A strict-correlation bound on the ground state of five electrons hopping on 10 sites of a honeycomb lattice

A finite lattice model has five spin-polarized electrons, at most one per site. Along two unit vectors at 60°, the sites are A (2,0), B (2,1), C (1,2), D (3,2), E (4,2), F (1,3), G (2,3), H (0,4), J (2,4), K (0,5):

  A
   B
  C   D E
   F G
  H   J
   K

The Coulomb pair energy 60/r is rounded to w = 60, 35, 30, 23, 20, 17, 17, 15, 14 at squared distances r² = 1, 3, 4, 7, 9, 12, 13, 16, 19. With n_i counting the particles on site i, the Hamiltonian is Ĥ = T + W, where W is the total repulsion and T hops with amplitude −t = −5 along the bonds AB, BC, CF, DE, DG, FG, FH, GJ, HK. E₀ is its lowest eigenvalue.

Bounds are rounded outwards (lower ones down, upper ones up). Gaps come from the printed numbers.

The pair energies are
   B  C  D  E  F  G  H  J  K
A 60 35 23 17 23 20 17 15 14
B    60 35 23 35 30 23 20 17
C       30 20 60 35 35 23 23
D          60 35 60 23 35 20
E             23 35 17 30 17
F                60 60 35 35
G                   35 60 30
H                      30 60
J                         35

Upper bounds. Without hopping, the best configuration (list of occupied sites) is ACEJK, with repulsion 35 + 17 + 15 + 14 + 20 + 23 + 23 + 30 + 17 + 35 = 229, so E₀ ≤ 229. A trial vector from diagonalizing 252 states gives E₀ ≤ 221.359, with ⟨n⟩ = A 0.99, B 0.06, C 0.88, D 0.04, E 0.96, F 0.07, G 0.06, H 0.14, J 0.93, K 0.86 (rounding makes them total 4.99). Gaps are relative to the 7.641 that hopping gains.

Lower bounds. For any potential u, Ĥ = (T + Σ u_i n_i) + (W − Σ u_i n_i). The first part describes free fermions, and is at least the sum of its lowest filled levels, which are rounded down here. The second is classical, and is at least its minimum over the 252 configurations.
1. Take u = 0. The filled levels sum to −10.754 − 7.525 − 6.105 − 3.494 − 1.811 = −29.689. The classical minimum is 229, at ACEJK. So E₀ ≥ 199.311 (gap 289%).
2. Take the mean field of the trial occupations, Σ_{j≠i} w_ij ⟨n_j⟩, rounded and shifted: u = (0, 93, 28, 85, 4, 93, 96, 69, 24, 14). The filled levels sum to −0.271 + 3.691 + 13.546 + 23.650 + 27.239 = 67.855. The classical minimum is 396 − 436 = −40, at BDFGH. So E₀ ≥ 27.855 (gap 2532%).
3. Maximize over u, which is Kohn–Sham theory with the strictly correlated functional, and round: u = (0, 26, 13, 34, 10, 28, 28, 21, 11, 11). The filled levels sum to −0.997 + 8.423 + 8.863 + 9.537 + 10.349 = 36.175. The classical minimum is 252 − 68 = 184, at ABEHJ (tied with ACDJK, ACEGK, ACEHJ, ACEJK, ADEFK, AEFJK and BEFJK). So E₀ ≥ 220.175 (gap 15%).

Before u is rounded, mixtures of the free ground states and of the classical minima share one density, A 0.97, B 0.10, C 0.83, D 0.04, E 0.96, F 0.10, G 0.09, H 0.17, J 0.91, K 0.83 (uncertified). The determinant of the filled levels is itself a trial state, with energy at most 222.3. The gap of 1.184 has two sources: the trial vector lies 0.447 above step 3's sum of levels and 0.737 above its classical minimum. Eight of the vector's likeliest configurations are
configuration | repulsion W | Σu | W − Σu above its minimum | probability
ACEJK | 229 | 45 | 0 | 0.666
ACEHJ | 239 | 55 | 0 | 0.111
AEFJK | 244 | 60 | 0 | 0.058
ACEGK | 246 | 62 | 0 | 0.051
ABEJK | 248 | 58 | 6 | 0.035
ACDJK | 253 | 69 | 0 | 0.026
BCEJK | 268 | 71 | 13 | 0.010
ABEHJ | 252 | 68 | 0 | 0.0086

Changing the hopping, with u optimized anew and each gap relative to that hopping's gain:
t | E₀ ≥, with u = 0 | E₀ ≥, best u | E₀ ≤ | gap
1 | 223.0 | 228.6187 | 228.6568 | 11%
3 | 211.1 | 225.659 | 226.048 | 13%
5 | 199.3 | 220.175 | 221.359 | 15%
10 | 169.6 | 199.58 | 203.94 | 17%
30 | 50.8 | 93.15 | 104.81 | 9.4%
100 | −364.8 | −313.81 | −297.71 | 3.1%